Bounds on the magnetization curve of the spin-1 Heisenberg antiferromagnet on a bond-depleted square-octagon lattice, J = (1/2, 1/2, 1, 1/2)

Spins 1 sit on an infinite square-octagon lattice with 1/12 of its bonds removed. Its 2D cell has eight sites (A1 to A4, B1, B2, C1, C2), and A3(−1,0) is A3 shifted by (−1,0) cells. Each cell's eleven bonds form four symmetry classes:
class 1, J₁ = 1/2: A1–B1, A2–B1, A3–B2, A4–B2 (making three-site paths)
class 2, J₂ = 1/2: A1–C1, A2–C1, A3–C2, A4–C2 (making three-site paths)
class 3, J₃ = 1: B1–B2 (making dimers)
class 4, J₄ = 1/2: A1–A3(−1,0), A2–A4(0,1) (making dimers)
H = Σ J Sᵢ·Sⱼ − h Σ Sᶻᵢ counts each bond once, with ħ = 1. Bound the ground-state energy per site e at every h ≥ 0, and the field h* at which all spins become polarized.

Decimal bounds and ranges are rounded outwards (lower ends down, upper ends up). Gaps come from the rounded bounds.

Let c₁, c₂, c₃, c₄ be the mean of ⟨S·S⟩ over each class, and m that of ⟨Sᶻ⟩, which by site letter is m = (1/2)m(A) + (1/4)m(B) + (1/4)m(C). Then e = (1/4)c₁ + (1/4)c₂ + (1/8)c₃ + (1/8)c₄ − hm. A piece with total spin T has Tᶻ ≤ T, so any rising line under its levels, plotted against T, is an operator inequality in Tᶻ. Averaged over the piece's symmetry copies, it holds for these means in any state. S₁, S₂, … are a piece's spins as listed, and a sum of spins shares its letter with its quantum number.

The bond A1–B1 has levels −2, −1, 1 at T = 0, 1, 2, so c₁ ≥ max[−2, m(A) + m(B) − 2, 2m(A) + 2m(B) − 3].
The bond A1–C1 likewise gives c₂ ≥ max[−2, m(A) + m(C) − 2, 2m(A) + 2m(C) − 3].
The bond B1–B2 likewise gives c₃ ≥ max[−2, 2m(B) − 2, 4m(B) − 3].
The bond A1–A3(−1,0) likewise gives c₄ ≥ max[−2, 2m(A) − 2, 4m(A) − 3].
(a) On the square {A1, A2, B1, C1} (opposite corners first), K = S₁+S₂, L = S₃+S₄ and T = K+L give K·L = (1/2)T(T+1) − (1/2)L(L+1) − (1/2)K(K+1). Its lowest level for each T is −6, −5, −3, 0, 4 at T = 0, 1, 2, 3, 4, and Tᶻ averages to 2m(A) + m(B) + m(C). So
  2c₁ + 2c₂ ≥ max[−6, 2m(A) + m(B) + m(C) − 6, 4m(A) + 2m(B) + 2m(C) − 7, 6m(A) + 3m(B) + 3m(C) − 9, 8m(A) + 4m(B) + 4m(C) − 12].
(b) On the three-arm star {A1, B1, C1, A3(−1,0)}, K = S₂+S₃+S₄ and T = S₁+K give S₁·K = (1/2)T(T+1) − (1/2)K(K+1) − 1. Its lowest level for each T is −2, −3, −4, −1, 3 at T = 0, 1, 2, 3, 4, and Tᶻ averages to 2m(A) + m(B) + m(C). So
  c₁ + c₂ + c₄ ≥ max[−4, 6m(A) + 3m(B) + 3m(C) − 10, 8m(A) + 4m(B) + 4m(C) − 13].
(c) On the two-arm star {B1, A1, A2}, K = S₂+S₃ and T = S₁+K give S₁·K = (1/2)T(T+1) − (1/2)K(K+1) − 1. Its lowest level for each T is −2, −3, −1, 2 at T = 0, 1, 2, 3, and Tᶻ averages to 2m(A) + m(B). So
  2c₁ ≥ max[−3, 4m(A) + 2m(B) − 5, 6m(A) + 3m(B) − 7].
(d) The three-arm star {B1, A1, A2, B2} has the levels of (b), and Tᶻ averages to 2m(A) + 2m(B). So
  2c₁ + c₃ ≥ max[−4, 6m(A) + 6m(B) − 10, 8m(A) + 8m(B) − 13].

Minimizing e under these, with c₁ ≤ 1, c₂ ≤ 1, c₃ ≤ 1, c₄ ≤ 1, |m(A)| ≤ 1, |m(B)| ≤ 1 and |m(C)| ≤ 1, gives a broken line:
h | optimal c₁, c₂, c₃, c₄ | optimal m(A), m(B), m(C) | e ≥
0 to 1/4 | −1, −2, −2, −1 | 1/2, 0, −1 | −9/8
1/4 to 5/8 | −1, −5/3, −2, −4/3 | 1/3, 0, 0 | −13/12 − (1/6)h
5/8 to 3/4 | −9/8, −11/8, −7/4, −3/2 | 1/4, 1/8, 3/8 | −33/32 − (1/4)h
3/4 to 7/6 | −6/5, −1, −8/5, −9/5 | 1/10, 1/5, 9/10 | −39/40 − (13/40)h
7/6 to 3/2 | −5/4, −7/8, −3/2, −15/8 | 1/16, 1/4, 1 | −61/64 − (11/32)h
3/2 to 15/8 | −5/4, −1/4, −3/2, −5/4 | 3/8, 1/4, 1 | −23/32 − (1/2)h
15/8 to 5/2 | −6/5, 0, −8/5, −1 | 1/2, 1/5, 1 | −5/8 − (11/20)h
5/2 to 7/2 | −1/2, 1/2, −1, 0 | 3/4, 1/2, 1 | −1/8 − (3/4)h
above 7/2 | 1, 1, 1, 1 | 1, 1, 1 | 3/4 − h
As e is concave in h, and its slope is at least −1, only the corners need proof, each by a positive combination of the inequalities. For example:
  h = 0: e = (1/8)c₃ + (1/8)(c₁ + c₂) + (1/8)(c₁ + c₂ + c₄) ≥ −1/4 − 3/8 − 1/2 = −9/8
  h = 7/6: e = (1/12)(c₂ − 2m(A) − 2m(C)) + (1/12)(c₃ − 2m(B)) + (1/12)(c₄ − 2m(A)) + (1/8)(c₁ + c₂ − 2m(A) − m(B) − m(C)) + (1/24)(c₁ + c₂ + c₄) + (1/24)(2c₁ + c₃) ≥ −1/4 − 1/6 − 1/6 − 7/16 − 1/6 − 1/6 = −65/48
  h = 7/2: e = (3/8)(−m(C)) + (1/4)(c₂ − 2m(A) − 2m(C)) + (1/8)(c₃ − 4m(B)) + (1/8)(c₄ − 4m(A)) + (1/8)(2c₁ − 6m(A) − 3m(B)) ≥ −3/8 − 3/4 − 3/8 − 3/8 − 7/8 = −11/4

Trial states give upper bounds. In the cone state the spins have azimuth 0° at A1, 0° at A2, 180° at A3, 180° at A4, 180° at B1, 0° at B2, 180° at C1, 0° at C2 in every cell, and one polar angle θ. So e ≤ −(3/4) sin²θ + (3/4) cos²θ − h cos θ, which is least at cos θ = (1/3)h, up to 1.
State 1 has A1, A2, B2 and C2 down and the rest up: c₁ = −1, c₂ = −1, c₃ = −1, c₄ = −1 and m = 0, so e ≤ −3/4.
State 2 has each class-3 bond at its lowest level with T = Tᶻ = 1, and the other spins up: c₁ = 1/2, c₂ = 1, c₃ = −1, c₄ = 1 and m = 7/8, so e ≤ 3/8 − (7/8)h.
State 3 has all spins up: c₁ = 1, c₂ = 1, c₃ = 1, c₄ = 1 and m = 1, so e ≤ 3/4 − h.

The pieces are added one at a time below. Gaps are relative to 0.750, the size of the trial energy at h = 0. The last column is what the inequalities allow once e is at most the trial energy, before that is rounded.
h | e ≥ from bonds | with (a) | with (b) | with (c) | with (d) | e ≤ | gap | m over its saturated value
0 | −1.500 | −1.250 | −1.125 | −1.125 | −1.125 | −0.750 (state 1) | 50% | ≤ 0.48
0.5 | −1.500 | −1.250 | −1.188 | −1.188 | −1.167 | −0.791 (cone) | 50% | ≤ 0.61
1 | −1.500 | −1.375 | −1.344 | −1.344 | −1.300 | −0.916 (cone) | 51% | ≤ 0.73
1.5 | −1.625 | −1.500 | −1.500 | −1.500 | −1.469 | −1.125 (cone) | 46% | ≤ 0.82
2 | −1.750 | −1.750 | −1.750 | −1.750 | −1.725 | −1.416 (cone) | 41% | 0.16 to 0.89
2.5 | −2.063 | −2.000 | −2.000 | −2.000 | −2.000 | −1.812 (state 2) | 25% | 0.34 to 0.94
3 | −2.375 | −2.375 | −2.375 | −2.375 | −2.375 | −2.250 (state 3) | 17% | 0.52 to 1.00

Above h = 7/2 the lower bound equals the polarized state's energy, so h* ≤ 7/2. The cone is lower than that state up to h = 3. Small tilts εu, with u = −2, −2, 2, 2, 5, −5, 1, −1 on A1, A2, A3, A4, B1, B2, C1, C2, do better. As Σ(uᵢ − uⱼ)² is 196, 36, 100 and 32 by class, they change a cell's energy by ε²/2 times hΣSᵢuᵢ² − ΣJSᵢSⱼ(uᵢ − uⱼ)² = 68h − 232, which is negative for h < 58/17. So 3.411 ≤ h* ≤ 3.500.